Bounds from concavity in the t–Jz model on the chain of linked squares at n = 7/8

Spin-½ electrons move on an infinite one-dimensional lattice with sites A, B, C and D in each cell, and the operators c are projected so that no site is doubly occupied. Each cell's bonds, with the far end's cell offset in brackets, are of two types:
  α (in squares): A–B, A–C, B–D, C–D, with t = 1, Jz = 1.5
  β (links): D–A(1), with t = 1.5, Jz = 3.38
Coordination numbers are 3 for A and D, and 2 for B and C.

  H = Σ_bonds [−t T_ij + Jz(Sᶻ_i Sᶻ_j − (1/4) n_i n_j)],

with T_ij = Σ_σ (c†_iσ c_jσ + h.c.), n_i = n_i↑ + n_i↓ and S_i the spin at i. There are n = 7/8 electrons per site, or 7/2 per cell, with any magnetization, and e is the ground-state energy per site. Let x = 1.5 be the hopping on the β bonds. What do energy bounds at other values of x prove about w = ⟨∂H/∂x⟩ per site, in any ground state at x = 1.5?

Bounds on e and w are rounded outwards (lower ones down, upper ones up), and a tiny safety margin can shift even round values. Gaps come from the printed numbers.

Here w = −0.25⟨T_ij on β bonds⟩, averaged over equivalent terms. The ground state at x = 1.5 is a trial state at any other x, so e(x) ≤ e(1.5) + (x − 1.5)w. A lower bound at a larger x therefore limits w from below, and one at a smaller x from above.

Lower bounds come from Anderson's argument. In a symmetry-averaged state equivalent terms have equal means, so one cell of H − μ Σ n_i has the same mean as any cluster operator h with the same total coefficient for each type of term. That mean is at least the lowest level of h over all particle numbers. The equivalent sites are A ~ D and B ~ C. The coefficients are optimized on the sites A0 B0 C0 D0 A1, and then on D0 A1 B1 C1 D1 A2 B2 C2 D2 A3, there with T_ij and S_i·S_j allowed on further pairs, in 12 s a point. Sites are named by position, so B1 is site B of cell 1. Upper bounds are from matrix-product states of bond dimension up to 56. The gap between the two is given relative to the energy that the upper bound gains over uncorrelated sites, filled at random.

At x = 1.5, with sites numbered from 1 as listed, the coefficients on five sites, at μ = −0.18, round to
  h = −1.62(T_12 + T_13)/2 − 2.38(T_24 + T_34)/2 − 1.5 T_45 + 1.28(Sᶻ_1 Sᶻ_2 + Sᶻ_1 Sᶻ_3)/2 + 4.72(Sᶻ_2 Sᶻ_4 + Sᶻ_3 Sᶻ_4)/2 + 3.38 Sᶻ_4 Sᶻ_5 − 1.33(n_1 n_2 + n_1 n_3)/2 − 0.17(n_2 n_4 + n_3 n_4)/2 − 0.845 n_4 n_5 + 0.1 n_1 − 0.32 n_4 + 0.58 n_5 + 0.36(n_2 + n_3)/2.
With 0, 1, 2, … electrons the lowest levels are about 0.00, −2.43, −3.72, −3.963, −3.968, −3.970. The proved minimum gives e ≥ [−3.9701 − 0.18 × 3.5]/4 ≥ −1.1501. A separate certificate, not shown, has less rounded coefficients, and its own minimum over all particle numbers gives −1.1496.

At x = 3, the coefficients on five sites, at μ = 0.667, round to
  h = −1.559(T_12 + T_13)/2 − 2.441(T_24 + T_34)/2 − 3 T_45 + 1.554(Sᶻ_1 Sᶻ_2 + Sᶻ_1 Sᶻ_3)/2 + 4.446(Sᶻ_2 Sᶻ_4 + Sᶻ_3 Sᶻ_4)/2 + 3.38 Sᶻ_4 Sᶻ_5 − 0.669(n_1 n_2 + n_1 n_3)/2 − 0.831(n_2 n_4 + n_3 n_4)/2 − 0.845 n_4 n_5 + 0.399 n_1 − 0.526 n_4 − 1.207 n_5 − 1.334(n_2 + n_3)/2.
The levels are about 0.00, −4.31, −6.36, −7.20, −7.358, −7.358. The proved minimum gives e ≥ [−7.3585 + 0.667 × 3.5]/4 = −1.2560.

The table's other lower bounds, including all those on 10 sites, come from separate certificates that are not shown. Unless stated otherwise, what follows uses the better lower bound in each row.
x | lower bound, 5 sites | lower bound, 10 sites | upper bound | uncorrelated sites | gap
0 | −1.1107 | −1.1077 | – | – | –
0.375 | −1.1134 | −1.1092 | – | – | –
0.75 | −1.1216 | −1.1143 | −1.0866 | −0.4488 | 4.3%
1.125 | −1.1348 | −1.1236 | – | – | –
1.5 | −1.1496 | −1.1357 | −1.1277 | −0.4488 | 1.2%
2.25 | −1.1912 | −1.1853 | – | – | –
3 | −1.2560 | −1.2515 | −1.2502 | −0.4488 | 0.16%
4.5 | −1.4076 | −1.4049 | – | – | –
6 | −1.5756 | −1.5739 | – | – | –

The chords from x = 1.5 are:
  to 0: w ≤ (−1.1277 + 1.1077)/1.5 ≤ −0.013
  to 0.375: w ≤ (−1.1277 + 1.1092)/1.125 ≤ −0.016
  to 0.75: w ≤ (−1.1277 + 1.1143)/0.75 ≤ −0.017
  to 1.125: w ≤ (−1.1277 + 1.1236)/0.375 ≤ −0.010
  to 2.25: w ≥ (−1.1853 + 1.1277)/0.75 ≥ −0.077
  to 3: w ≥ (−1.2515 + 1.1277)/1.5 ≥ −0.083
  to 4.5: w ≥ (−1.4049 + 1.1277)/3 ≥ −0.093
  to 6: w ≥ (−1.5739 + 1.1277)/4.5 ≥ −0.100
So −0.077 ≤ w ≤ −0.017, from x = 2.25 and 0.75. The trial state has −0.066 (uncertified). With five sites the range is −0.085 to −0.012. The short chord to 1.125 is not the best, and over so small a step the gap 0.008 amounts to 0.021 in w.

At x = 0.75 the best chords go to 1.5 and 0: w ≥ (−1.1357 + 1.0866)/0.75 ≥ −0.066 and w ≤ (−1.0866 + 1.1077)/0.75 ≤ 0.029, against −0.037 in the trial state.
At x = 3 the best chords go to 4.5 and 2.25: w ≥ (−1.4049 + 1.2502)/1.5 ≥ −0.104 and w ≤ (−1.2502 + 1.1853)/0.75 ≤ −0.086, against −0.095 in the trial state.
Thus w falls by at least 0.02 from x = 0.75 to 3. Concavity also fills in the table: e(1.875) is at least the average of −1.1357 and −1.1853, so at least −1.1605, and at most −1.1277 + 0.375 × (−0.017) ≤ −1.1340.